Electron capture from hydrogen (n = 3) into B⁴⁺ (n = 12)

An electron in ℝ³ has H = −½Δ − 5/r_A − 1/r_B in atomic units, with A and B fixed R apart. In ξ = (r_A+r_B)/R and η = (r_B−r_A)/R, the level 14rσ of BH⁵⁺ has axial angular momentum m = 0, no node in ξ and 13 nodes in η, and 15tσ has one more in η (the names are those of the united atom). How close do their energies E come for 100 ≤ R ≤ 150?

Bounds are rounded outwards (lower ones down, upper ones up). Percentages and the tables' bounds on the gap come from the printed numbers.

A's n = 12 parabolic state with n₁ = 0, n₂ = 11 has E ≈ −0.08681 − 1/R − 198/(5R²) − 1679/R³, and B's n = 3 state with n₂ = 2 has E ≈ −1/18 − 5/R − 45/R² − 360/R³. To order 1/R these uncertified curves meet at 4/(1/32) = 128, and with all their terms at 127. Their combinations have 11 + 2 = 13 or 14 nodes in η.

With E = −2p²/R², 2r_Ar_B(H−E) is the sum of X = −∂(ξ²−1)∂ + p²(ξ²−1) − 6Rξ on ξ > 1 and Y = −∂(1−η²)∂ + p²(1−η²) − 4Rη on |η| < 1. Both levels use X's lowest eigenvalue α, with Y's 14th or 15th β. Those never coincide, so 14rσ and 15tσ can't cross. As α + β grows with p and vanishes at a level, the level is above a trial energy exactly when α + β > 0 there. On Laguerre and Legendre series, X and Y are diagonal plus a sum of squares. Dropping the squares beyond a cut gives exact floors under α and β, and zeroing the coefficients beyond it gives ceilings.
At R = 124.974 and p = 27.772, 14rσ has α ≤ −708.597 and β ≤ 708.596, so α + β ≤ −0.001, and 15tσ has α ≥ −708.598 and β ≥ 708.599, so α + β ≥ 0.001. In Y, 771.3(1−η²) − 499.9η crests at η = −0.32 with the value 852.3, 143.7 above 14rσ's β ≈ 708.6, so the electron has to tunnel from B to A.

At 124.974, cuts at N Laguerre and L Legendre terms give:
N | L | 14rσ | 15tσ | apart by at least | time
3 | 35 | [−0.1013, −0.0987] | [−0.0989, −0.0974] | overlap | 50 ms
3 | 38 | [−0.09918, −0.09876] | [−0.09881, −0.09864] | overlap | 60 ms
3 | 41 | [−0.098808, −0.098765] | [−0.098795, −0.098761] | overlap | 70 ms
4 | 45 | [−0.09876618, −0.09876596] | [−0.09876524, −0.09876503] | 0.00000072 | 70 ms
5 | 45 | [−0.098765994, −0.098765971] | [−0.098765064, −0.098765038] | 0.000000907 | 70 ms
5 | 49 | [−0.098765977, −0.098765974] | [−0.098765045, −0.098765043] | 0.000000929 | 80 ms

From 100 to 150 the two trade places. The last column has each one's probability (uncertified) of being on B's side of the crest in Y's potential.
R | 14rσ | 15tσ | gap ≤ | on B
100 | [−0.1109, −0.1108] | [−0.1043, −0.1042] | 0.0067 | >0.99, 0.01
124.965 | [−0.0987691, −0.0987690] | [−0.0987668, −0.0987667] | 2.4×10⁻⁶ | 0.96, 0.04
124.97 | [−0.0987673, −0.0987672] | [−0.0987659, −0.0987658] | 1.5×10⁻⁶ | 0.86, 0.14
124.974 | [−0.0987659750, −0.0987659749] | [−0.0987650431, −0.0987650430] | 9.32×10⁻⁷ | 0.54, 0.46
124.978 | [−0.0987651, −0.0987650] | [−0.0987639, −0.0987638] | 1.3×10⁻⁶ | 0.16, 0.84
124.985 | [−0.0987640, −0.0987639] | [−0.0987614, −0.0987613] | 2.7×10⁻⁶ | 0.03, 0.97
150 | [−0.0960, −0.0959] | [−0.0911, −0.0910] | 0.0050 | <0.01, >0.99

A table says nothing between its rows, but the product RE falls as R grows, by the virial theorem. So on a stretch [x, y] the gap is at least (y × 15tσ's floor at y − x × 14rσ's ceiling at x)/y. For instance,
on [143, 150], (143×0.0966 − 150×0.0911)/150 ≥ 0.000992;
on [137.9, 143], (137.9×0.0971 − 143×0.093)/143 ≥ 0.000636;
on [134.3, 137.9], (134.3×0.0975 − 137.9×0.0945)/137.9 ≥ 0.000454;
on [124.97422, 124.97486], (124.97422×0.09876591 − 124.97486×0.09876482)/124.97486 ≥ 5.84×10⁻⁷;
on [124.97357, 124.97422], (124.97357×0.09876609 − 124.97422×0.09876499)/124.97422 ≥ 5.86×10⁻⁷;
on [124.97288, 124.97357], (124.97288×0.09876629 − 124.97357×0.09876515)/124.97357 ≥ 5.94×10⁻⁷;
on [101.2, 108.4], (101.2×0.11 − 108.4×0.1019)/108.4 ≥ 0.000793;
on [100, 101.2], (100×0.1108 − 101.2×0.1039)/101.2 ≥ 0.00558.
64 stretches prove a gap of at least 5.00×10⁻⁷, 92 stretches (4.5 s) prove 8.50×10⁻⁷, and 154 stretches (10 s) prove 9.15×10⁻⁷. So the least gap is in [9.15×10⁻⁷, 9.32×10⁻⁷], which fixes it to 1.9%; its top end is 0.0017% of hydrogen's n = 3 binding energy.

The slopes of the two series differ by 4/R² + 10.8/R³ − 3957/R⁴ = 0.000245 at R = 125. With that, Landau–Zener theory (no bound) gives even odds of capture in one passage at the radial speed π(9.32×10⁻⁷)²/(2 ln 2 × 0.000245) = 8.0×10⁻⁹.